Exactly solvable pieces for the spin-5/2 Heisenberg model on a five-coordinated tetragonal net, J = (1, 1, 1)

Spins 5/2 sit on an infinite five-coordinated tetragonal net. Its 3D cell has eight sites (A1 to A8), and A4(0,0,3) is A4 shifted by (0,0,3) cells. Each cell's 20 bonds form three symmetry classes:
class 1, J₁ = 1: A1–A2, A1–A4(0,0,3), A2–A3, A3–A4, A5–A6, A5–A8, A6–A7, A7–A8(0,0,−3) (making chains)
class 2, J₂ = 1: A1–A1(0,0,1), A2–A2(0,0,1), A3–A3(0,0,1), A4–A4(0,0,1), A5–A5(0,0,1), A6–A6(0,0,1), A7–A7(0,0,1), A8–A8(0,0,1) (making chains)
class 3, J₃ = 1: A1–A6(0,−1,1), A2–A5, A3–A8(−1,0,−1), A4–A7(−1,−1,0) (making dimers)
H = Σ J Sᵢ·Sⱼ counts each bond once, with ħ = 1. Bound the ground-state energy per site, e.

Decimal bounds are rounded outwards (lower ones down, upper ones up). Gaps and percentages come from the printed numbers.

Let cₖ be the mean of ⟨S·S⟩ over class k. The classes have 1, 1 and 1/2 bonds per site, so e = c₁ + c₂ + (1/2)c₃. An operator inequality on a small piece, averaged over its symmetry copies, constrains c₁, c₂ and c₃ in any state. Minimizing e under such constraints gives a lower bound. A piece's sites are numbered as listed, and a sum of spins shares its letter with its quantum number.

Single bonds allow −35/4 ≤ c₁, c₂, c₃ ≤ 25/4, so e ≥ −175/8, with the optimum c = (−35/4, −35/4, −35/4).

Stars.
(a) On the five-arm star {A1, A2, A1(0,0,1), A1(0,0,−1), A6(0,−1,1), A4(0,0,3)}, K = S₂+…+S₆ and T = S₁+K give S₁·K = (1/2)T(T+1) − (1/2)K(K+1) − 35/8, with minimum −135/4 at (K, T) = (25/2, 10) (next −125/4 at (23/2, 9), then −115/4 at (21/2, 8)). Its bonds 1–2, 1–6 (class 1), 1–3, 1–4 (class 2) and 1–5 (class 3) give 2c₁ + 2c₂ + c₃ ≥ −135/4, which the last optimum's −175/4 violates.
By (a), e = (1/2)(2c₁ + 2c₂ + c₃) ≥ −135/8, now at c = (−25/4, −25/4, −35/4).

Complete multipartite pieces.
(b) On the square {A1, A2(0,0,1), A2, A1(0,0,1)} (opposite corners first), K = S₁+S₂, L = S₃+S₄ and T = K+L give K·L = (1/2)T(T+1) − (1/2)L(L+1) − (1/2)K(K+1), with minimum −30 at (K, L, T) = (5, 5, 0) (next −29 at (5, 5, 1)). Its bonds 1–3, 2–4 (class 1) and 1–4, 2–3 (class 2) give 2c₁ + 2c₂ ≥ −30, which the last optimum's −25 satisfies.
They gain nothing, as c = (−25/4, −25/4, −35/4) still satisfies both inequalities kept for these pieces. The other is 2c₂ + 2c₃ ≥ −30, from equal weights on the square {A1, A6(0,−1,0), A1(0,0,−1), A6(0,−1,1)} (opposite corners first).

Trial states give upper bounds.
Point the spins in a plane, with A1 at 0°, A2 at 150°, A3 at 300°, A4 at 90°, A5 at 330°, A6 at 120°, A7 at 270°, A8 at 180°, and turn them by 260°, 100° and 160° per cell along the three axes. Then c₁ = (25/4)cos 150°, c₂ = (25/4)cos 160° and c₃ = (25/4)cos 180°, so e ≤ −14.4107.
Put A3, A5, A7 and A8 down and A1, A2, A4 and A6 up, reversing with each step along the third axis. Then 6 of 8, 8 of 8 and 4 of 4 bonds are antiparallel, so c = (−25/8, −25/4, −25/4) and e ≤ −25/2 = −12.5.
On each antiparallel bond, with i up and j down, now apply exp(−2iθ SˣᵢSʸⱼ), and write s = sin θ, u = cos θ. These gates commute, and a partner of spin S shortens a site's mean spin by u^(2S). Summing 2S over a site's partners gives m = 20 (A1, A2, A5, A8) and 25 (A3, A4, A6, A7). With g = uᵐ⁻¹, a gated bond's ⟨S·S⟩ is multiplied by gᵢgⱼ + s(gᵢ + gⱼ), and any other's by u^(2S) for each partner that its ends don't share:
  c₁ = (25/16)u⁴⁰ − (25/8)u⁴³ − (25/16)u⁴⁸ − (25/8)su¹⁹ − (25/4)su²⁴
  c₂ = −(25/8)u³⁸ − (25/8)u⁴⁸ − (25/4)su¹⁹ − (25/4)su²⁴
  c₃ = −(25/16)u³⁸ − (25/8)u⁴³ − (25/16)u⁴⁸ − (25/4)su¹⁹ − (25/4)su²⁴
At s = 0.05, c ≈ (−3.40229, −6.53106, −6.53100) and e ≤ −13.1988.

Each row keeps the pieces above it, except in the last column. Gaps run from the exact fractions above to the −14.4107 of the coplanar state, relative to its magnitude.
pieces added | inequalities kept for these pieces (the strongest for each left side) | e ≥ | gap | e ≥ from these and single bonds
single bonds | 6 | −21.8750 | 52% | −21.8750
stars | 13 | −16.8750 | 17% | −16.8750
complete multipartite pieces | 2 | −16.8750 | 17% | −19.3750
The last column also rests on:
  for complete multipartite pieces, e = (1/2)c₃ + (1/2)(2c₁ + 2c₂) ≥ −35/8 − 15 = −155/8
Of the inequalities kept in all rows together, twelve aren't printed above, as no bound in the table needs them.

So −16.8750 ≤ e ≤ −14.4107. With e ≤ −14.4107, single bonds and the lettered inequalities force c₁ ≤ −1.285; c₂ ≤ −1.285; c₃ ≤ 1.179.

Varying J₂ alone also uses:
  2c₁ + c₃ ≥ −85/4, from equal weights on the three-arm star {A1, A2, A6(0,−1,1), A4(0,0,3)}
  2c₂ + c₃ ≥ −85/4, from equal weights on the three-arm star {A1, A1(0,0,1), A1(0,0,−1), A6(0,−1,1)}
  2c₁ + 2c₂ ≥ −55/2, from equal weights on the four-arm star {A1, A2, A1(0,0,1), A1(0,0,−1), A4(0,0,3)}
The bound is then a broken line:
J₂ | optimal c | e ≥
0 to 1 | (−25/4, −25/4, −35/4) | −85/8 − (25/4)J₂
1 to 2 | (−25/4, −15/2, −25/4) | −75/8 − (15/2)J₂